Ising model on the ruby lattice, with J₁, J₂, J₄, J₅, J₆ and h

The infinite ruby lattice has sites (−1,−1), (2,−1), (1,1), (3,1), (−1,2), (1,3), repeated with periods (5,0) and (0,5), with metric R² = x² + xy + y². Each site has a spin σ = ±1, and H = Σ J σᵢσⱼ − Σ h σᵢ, counting each pair once, with couplings labelled by symmetry class.

class | R² | example | pairs per site
1 | 3 | (2,−1) to (1,1) | 1
2 | 4 | (1,1) to (3,1) | 1
4 | 9 | (−2,1) to (1,1) | 1
5 | 12 | (−1,−1) to (1,1) | 1/2
6 | 13 | (1,1) to (4,2) | 2

Bound the ground-state energy per site, E₀, for (J₁, J₂, J₄, J₅, J₆, h) = (6, 2, 5, 6, 6, 25), (12, −6, 9, 12, −10, 17) and (−8, 1, 4, 4, 8, 19).

With spatial averages M = ⟨σ⟩ and C = ⟨σᵢσⱼ⟩, the energy per site is E = J₁C₁ + J₂C₂ + J₄C₄ + (1/2)J₅C₅ + 2J₆C₆ − hM. An inequality that holds in every state of a small cluster can be averaged over all the cluster's symmetry images. That makes it a linear constraint on these moments in any configuration, periodic or not. Below, a, b, c, … are the values on a cluster's sites, in order, and brackets give the classes of their pairs. Each step adds a constraint that the last optimum violates, and minimizes E again. The steps were picked from a wider search, with the final certificate known.

For (6, 2, 5, 6, 6, 25), E = −25M + 6C₁ + 2C₂ + 5C₄ + 3C₅ + 12C₆. Term by term, E ≥ −53 at the moments (M, C₁, C₂, C₄, C₅, C₆) = (1, −1, −1, −1, −1, −1).
On the pair a (1,1), b (4,2) [in class 6], L₁ = ⟨(1−a)(1−b)⟩ = 1 − 2M + C₆ ≥ 0. It was −2 at the last optimum; now linear programming gives E ≥ −29 at (1, −1, −1, −1, −1, 1).
On (−1,−1), (1,1) [in class 5], L₂ = ⟨(1−a)(1−b)⟩ = 1 − 2M + C₅ ≥ 0. It was −2; now E ≥ −28 at (0, −1, −1, −1, −1, −1).
On the triangle a (1,1), b (4,2), c (2,4) [bc in class 2; ab, ac in 6], ⟨(a+b+c)²⟩ = 3 + 2C₂ + 4C₆ ≥ 1, as the sum is odd, so L₃ = 1 + C₂ + 2C₆ ≥ 0. It was −2; now E ≥ −51/2 at (1/2, −1, −1, −1, 0, 0).
On (−2,1), (1,1) [in class 4], L₄ = ⟨(1−a)(1−b)⟩ = 1 − 2M + C₄ ≥ 0. It was −1; now E ≥ −24 at (0, −1, 1, −1, −1, −1).
On the regular hexagon a (1,−2), b (−1,−1), c (2,−1), d (−2,1), e (1,1), f (−1,2) [ab, ac, bd, ce, df, ef in 1; ad, ae, bc, bf, cf, de in 4; af, be, cd in 5], ⟨(a+b+c+d+e+f−1)²⟩ = 7 − 12M + 12C₁ + 12C₄ + 6C₅ ≥ 1, so L₅ = 1 − 2M + 2C₁ + 2C₄ + C₅ ≥ 0. It was −4; now E ≥ −31/2 at (1/2, −1, −1, 1, 0, 0).
On (2,−1), (1,1) [in class 1], L₆ = ⟨(1−a)(1−b)⟩ = 1 − 2M + C₁ ≥ 0. It was −1; now E ≥ −29/2 at (1/2, 0, −1, 0, 0, 0).
On (1,1), (3,1) [in class 2], L₇ = ⟨(1−a)(1−b)⟩ = 1 − 2M + C₂ ≥ 0. It was −1; now E ≥ −43/3 at (1/3, −1/3, −1/3, 1/3, −1/3, −1/3).
On a (2,−1), b (1,1), c (3,1), d (−1,2), e (4,2), f (2,4) [ab, bd, ce in 1; bc, ef in 2; ac, cf in a further class 3, with R² = 7; ad in 4; be, bf, cd in 6; ae, df in a further class 7, with R² = 19; af, de in a further class 8′, with R² = 25], ⟨(b+c+d+e+f−a−1)²⟩ = 7 − 8M + 2C₁ + 4C₂ − 2C₄ + 6C₆ ≥ 1, so L₈ = 3 − 4M + C₁ + 2C₂ − C₄ + 3C₆ ≥ 0. It was −2/3; now E ≥ −14 at (1/3, 0, −1/3, 0, −1/3, −1/3).
The certificate is E + 14 = (17/2)L₁ + (1/4)L₂ + L₃ + (11/4)L₅ + (1/2)L₈, in which no term is negative. From above, a search of periodic cells suggests σ = −1 only where x ≡ 2, 4 mod 5 (6-site cell). Per cell 6 of 6, 0 of 6, 0 of 6, 3 of 3 and 12 of 12 pairs are antiparallel, and the moments are (0, −1, 1, 1, −1, −1), so E₀ = −14.
Relative to the ordering energy (a uniformly random configuration’s energy minus this one’s), 14, the gap went 279%, 107%, 100%, 82%, 71%, 11%, 3.6%, 2.4%, 0, and dropping one constraint reopens it to 61% (L₁), 1.2% (L₂), 14% (L₃), 71% (L₅) or 2.4% (L₈).

For (12, −6, 9, 12, −10, 17), E = −17M + 12C₁ − 6C₂ + 9C₄ + 6C₅ − 20C₆. With L₁ to L₈, E ≥ −35 at (0, −1, 1, 1, −1, 1).
On (1,1), (3,1), (−1,2) [ac in 1; ab in 2; bc in 6], (a−b+c)² ≥ 1 gives L₉ = 1 + C₁ − C₂ − C₆ ≥ 0. It was −2; now E ≥ −29 at (0, 1, 1, −1, −1, 1).
On a (1,−2), b (−1,−1), c (2,−1), d (−4,1), e (−2,1), f (1,1), g (−1,2), k (1,3), l (−3,4), add these lines, whose means follow the arrows:
  d + l − 2(a + b + c + e + f + g) → −10M
  ab + ac + be + cf + eg + fg → 6C₁
  −(de + gl) → −2C₂
  ae + af + bc + bg + cg + ef → 6C₄
  ag + bf + ce → 3C₅
  −(ck + dg) − 2fl − 3(dl + kl) → −10C₆
  gk − bd → 0, in class 3
  df − ak → 0, in a further class 8, with R² = 25
Over 2⁹ states the least sum is −11, so L₁₀ = 11 − 10M + 6C₁ − 2C₂ + 6C₄ + 3C₅ − 10C₆ ≥ 0. It was −4; now E ≥ −23 at (0, −1, −1, 1, −1, 1).
On a cluster of 10 sites, optimized weights (not listed), checked on all 2¹⁰ states, give L₁₁ = 59 − 46M + 30C₁ − 12C₂ + 24C₄ + 17C₅ − 56C₆ ≥ 0. It was −8; now E ≥ −111/5 at (0, 3/5, 1, −3/5, −1, 3/5).
On a (1,−2), b (−1,−1), c (2,−1), d (4,−1), e (−2,1), f (1,1), g (3,1), k (−1,2), l (1,3), m (−1,4), add:
  g + l − 2(a + b + c + e + f + k) → −10M
  ab + ac + be + cf + ek + fk → 6C₁
  −(fg + fl + gl) → −3C₂
  ae + af + bc + bk + ck + ef → 6C₄
  2bf + ak + ce → 4C₅
  −(cl + gk) − 2(ad + em) − 3(dl + gm) → −12C₆
  al + eg − (bd + bm) → 0, in class 8
Over 2¹⁰ states the least sum is −13, so L₁₂ = 13 − 10M + 6C₁ − 3C₂ + 6C₄ + 4C₅ − 12C₆ ≥ 0. It was −6/5; now E ≥ −351/16 at (9/16, 3/8, 5/8, 1/8, 1/8, 3/4).
On a (1,−2), b (2,−1), c (4,−1), d (1,1), e (1,3), add:
  e − (a + b + d) → −2M
  ab + bd → 2C₁
  −de → −C₂
  ad → C₄
  −(ac + be + ce) → −3C₆
Over 2⁵ states the least sum is −3, so L₁₃ = 3 − 2M + 2C₁ − C₂ + C₄ − 3C₆ ≥ 0. It was −1/8; now E ≥ −285/13 at (6/13, 3/13, 7/13, 1/13, −1/13, 9/13).
The certificate is E + 285/13 = (15/26)L₂ + (27/13)L₉ + (33/52)L₁₀ + (7/52)L₁₁ + (4/13)L₁₂ + (3/26)L₁₃. Take σ = −1 only at (1,−4), (6,−4), (8,−4), (−11,−3), (4,−3), (9,−3), (2,−1), (4,−1), (7,−1), (9,−1), (−7,1), (1,1), (8,1), (4,2), (1,3), (6,3), (−3,4), (2,4), (4,4), (9,4), (1,8), with periods (20,−5), (5,15) (78-site cell). Per cell 30 of 78, 18 of 78, 36 of 78, 21 of 39 and 24 of 156 pairs are antiparallel, which matches the optimum, so E₀ = −285/13.
Relative to the ordering energy, 285/13, the gap went 60%, 32%, 4.9%, 1.3%, 0.066%, 0, and dropping one constraint reopens it to 1.3% (L₂), 5.9% (L₉), 0.86% (L₁₀), 4.9% (L₁₁), 1.3% (L₁₂) or 0.066% (L₁₃). The simpler choice of σ = −1 only at (1,−4), (6,−4), (8,−4), (−6,−3), (4,−3), (−6,−1), (2,−1), (4,−1), (7,−1), (1,1), (8,1), (4,2), (1,3), (6,3), (−3,4), (2,4), (4,4), (−6,7), (1,8), with periods (15,0), (0,15) (54-site cell) has moments (8/27, 1/27, 13/27, −1/27, −11/27, 5/9), so the certificate's nonzero terms are L₁₀ = 8/27, L₁₁ = 16/9, L₁₂ = 8/27 and L₁₃ = 8/27, and it lies (33/52)·(8/27) + (7/52)·(16/9) + (4/13)·(8/27) + (3/26)·(8/27) = 194/351 above the lower bound.

For (−8, 1, 4, 4, 8, 19), E = −19M − 8C₁ + C₂ + 4C₄ + 2C₅ + 16C₆. With L₁ to L₁₃, E ≥ −29 at (0, 1, 1, −1, −1, −1).
On (−2,1), (1,1), (−1,2) [ac, bc in 1; ab in 4], (a+b−c)² ≥ 1 gives L₁₄ = 1 − 2C₁ + C₄ ≥ 0. It was −2; now E ≥ −21 at (0, 1, 1, 1, −1, −1).
On the sites of L₉, (b+c−a)² ≥ 1 gives L₁₅ = 1 − C₁ − C₂ + C₆ ≥ 0. It was −2; now E ≥ −163/9 at (2/9, 1/3, 1/9, −1/3, −5/9, −5/9).
On a (1,−4), b (3,−4), c (−1,−3), d (4,−3), e (1,−2), f (−3,−1), g (−1,−1), k (2,−1), l (4,−1), m (−4,1), o (−2,1), p (1,1), r (3,1), s (−1,2), t (−4,3), u (1,3), v (−3,4), w (−1,4), add:
  −2(e + g + k + o + p + s) − 3(a + b + c + d + f + l + m + r + t + u + v + w) → −48M
  −2(ac + bd + eg + ek + fm + go + kp + lr + os + ps + tv + uw) → −24C₁
  ae + be + cg + dk + fg + kl + mo + ot + pr + pu + sv + sw − 2(ab + cf + dl + mt + ru + vw) → 0, in class 2
  2(eo + ep + gk + gs + ks + op) → 12C₄
  3(ad + af + bc + bl + cm + dr + ft + lu + mv + rw + tw + uv) + 2(ak + bg + co + dp + ef + el + gt + ku + ms + ow + pv + rs) → 60C₆
Over 2¹⁸ states the least sum is −48, so L₁₆ = 4 − 4M − 2C₁ + C₄ + 5C₆ ≥ 0. It was −2/3; now E ≥ −50/3 at (1/3, 1, −1/3, 1, −1/3, −1/3).
The certificate is E + 50/3 = (19/6)L₁ + 2L₂ + L₃ + (11/6)L₁₄ + (13/6)L₁₆. Take σ = −1 only where 2x + y ≡ 2, 3 mod 10 (12-site cell). Per cell 4 of 12, 8 of 12, 8 of 12, 4 of 6 and 16 of 24 pairs are antiparallel, and the moments are (1/3, 1/3, −1/3, −1/3, −1/3, −1/3), so E₀ = −50/3.
Relative to the ordering energy, 50/3, the gap went 74%, 26%, 8.7%, 0, and dropping one constraint reopens it to 0.36% (L₁), 8.0% (L₂), 8.0% (L₁₄) or 8.7% (L₁₆). Dropping just L₃ costs nothing. The simpler choice of σ = −1 only where x + y ≡ 2, 3 mod 5 (6-site cell) has moments (1/3, −1/3, −1/3, −1/3, 1, −1/3), so the certificate's nonzero terms are L₂ = 4/3, L₁₄ = 4/3 and L₁₆ = 4/3, and it lies 2·(4/3) + (11/6)·(4/3) + (13/6)·(4/3) = 8 above the lower bound.

The searches whose results were kept took 3 s.